The vorticity at which a superconducting disc nucleates in a non-uniform field

The linearized Ginzburg–Landau operator H = (−i∇ − A)² acts on the continuum disc r < 1, with ∂ψ/∂r = 0 at r = 1. The field is B = 2 + 12r², plus a line of 0.25 flux quanta at the centre, where ψ vanishes, so A_φ = 0.25/r + r + 3r³. Which angular factor e^(imφ) has the lowest level E, and what is E?

Bounds are rounded outwards (lower ones down, upper ones up). Gaps come from the printed numbers.

The enclosed flux is Φ = 0.25 + r² + 3r⁴ quanta, and sector m has the potential (m − Φ)²/r². Since 0.25 ≤ Φ ≤ 4.25, any m < 0 or m > 5 has a higher potential everywhere than the nearer of those two, and can't be lowest. Put x = r² and write the radial function as r^|m − 0.25| f(x). For f > 0 obeying the boundary conditions, a sector's lowest level lies within the range of Hf/f (Barta). When its numerator and denominator are expanded in x^j(1 − x)^(n − j), with n the larger degree, Hf/f is a weighted mean of the ratios of their coefficients. Numerical solutions suggest separating the sectors at 4.

m = 1: Hf = [−8x f″ − 14f′ − (3 + 7x − 12x² − 18x³)f]/2, with f′(1) = −(3/8)f(1).
  f = 35 − 26x + 8x³ − x⁴, f′ = −26 + 24x² − 4x³,
  Hf/f = (259 − 167x − 118x² + 446x³ − 521x⁴ + 103x⁵ + 132x⁶ − 18x⁷)/(70 − 52x + 16x³ − 2x⁴).
The ratios are 259/70 ≈ 3.70, 1646/438 ≈ 3.76, 4319/1158 ≈ 3.73, 6416/1686 ≈ 3.81, 5808/1472 ≈ 3.95, 2970/780 ≈ 3.81, 780/236 ≈ 3.31, 116/32 ≈ 3.63, all below 4.

m = 0: Hf = [−8x f″ − 10f′ + (1 + 5x + 12x² + 18x³)f]/2, with f′(1) = −(1/8)f(1).
  f = 14 − 11x + 5x², f′ = −11 + 10x,
  Hf/f = (124 − 121x + 118x² + 145x³ − 138x⁴ + 90x⁵)/(28 − 22x + 10x²).
The ratios are 124/28 ≈ 4.43, 499/118 ≈ 4.23, 874/202 ≈ 4.33, 1013/178 ≈ 5.69, 642/82 ≈ 7.83, 218/16 ≈ 13.63, all above 4.

m = 2: Hf = [−8x f″ − 22f′ − (7 + 19x − 12x² − 18x³)f]/2, with f′(1) = −(7/8)f(1).
  f = 81 − 56x − 11x² + 19x³ + 4x⁴ − 7x⁵ + 2x⁶, f′ = −56 − 22x + 57x² + 16x³ − 35x⁴ + 12x⁵,
  Hf/f = (665 − 487x − 53x² + 126x³ + 361x⁴ − 741x⁵ + 509x⁶ − 50x⁷ − 102x⁸ + 36x⁹)/(162 − 112x − 22x² + 38x³ + 8x⁴ − 14x⁵ + 4x⁶).
The ratios are 665/162 ≈ 4.10, 5498/1346 ≈ 4.08, 19991/4914 ≈ 4.07, 41979/10356 ≈ 4.05, 56522/13914 ≈ 4.06, 50799/12398 ≈ 4.10, 30408/7354 ≈ 4.13, 11722/2812 ≈ 4.17, 2640/632 ≈ 4.18, 264/64 ≈ 4.13, all above 4.

m = 3: Hf = [−8x f″ − 30f′ − (11 + 31x − 12x² − 18x³)f]/2, with f′(1) = −(11/8)f(1).
  f = 26 − 25x + 7x², f′ = −25 + 14x,
  Hf/f = (464 − 1063x + 1010x² − 49x³ − 366x⁴ + 126x⁵)/(52 − 50x + 14x²).
The ratios are 464/52 ≈ 8.92, 1257/210 ≈ 5.99, 1398/334 ≈ 4.19, 1243/262 ≈ 4.74, 634/102 ≈ 6.22, 122/16 ≈ 7.63, all above 4.

m = 4: Hf = [−8x f″ − 38f′ − (15 + 43x − 12x² − 18x³)f]/2, with f′(1) = −(15/8)f(1).
  f = 31 − 31x + 8x², f′ = −31 + 16x,
  Hf/f = (713 − 1604x + 1585x² − 158x³ − 462x⁴ + 144x⁵)/(62 − 62x + 16x²).
The ratios are 713/62 ≈ 11.50, 1961/248 ≈ 7.91, 2299/388 ≈ 5.93, 2103/296 ≈ 7.10, 1126/110 ≈ 10.24, 218/16 ≈ 13.63, all above 4.

m = 5: Hf = [−8x f″ − 46f′ − (19 + 55x − 12x² − 18x³)f]/2, with f′(1) = −(19/8)f(1).
  f = 34 − 33x + 7x², f′ = −33 + 14x,
  Hf/f = (872 − 1999x + 2090x² − 169x³ − 510x⁴ + 126x⁵)/(68 − 66x + 14x²).
The ratios are 872/68 ≈ 12.82, 2361/274 ≈ 8.62, 2814/430 ≈ 6.54, 2827/326 ≈ 8.67, 1786/118 ≈ 15.14, 410/16 ≈ 25.63, all above 4.

So the ground state has m = 1. Polynomials fitted to flatten Hf/f about the numerical energies, checked exactly, for it and for m = 2, which lies about 0.398 higher:
degree | E ≥ | E ≤ | m = 2 level ≥ | ≤ | E's gap/splitting | seconds
3 | 3.63 | 3.81 | 3.79 | 4.40 | 0.45 | 0.01
4 | 3.66 | 3.78 | 4.100 | 4.133 | 0.30 | 0.02
6 | 3.7170 | 3.7184 | 4.11588 | 4.11629 | 0.0035 | 0.02
8 | 3.717691 | 3.717767 | 4.116064 | 4.116111 | 1.9e-4 | 0.03
11 | 3.717728959 | 3.717729026 | 4.116087363 | 4.116087379 | 1.7e-7 | 0.04

The candidate sectors' lowest levels are about 6.037 (m = 0), 3.718 (m = 1), 4.116 (m = 2), 6.012 (m = 3), 9.752 (m = 4) and 15.468 (m = 5).

The lowest sector as B is scaled, with the flux line fixed:
factor | m | lower | upper
0.3 | 0 | 1.4392 | 1.4393
0.55 | 1 | 1.7889 | 1.7890
0.85 | 1 | 2.8901 | 2.8902
1 | 1 | 3.7177 | 3.7178
1.1 | 1 | 4.3439 | 4.3440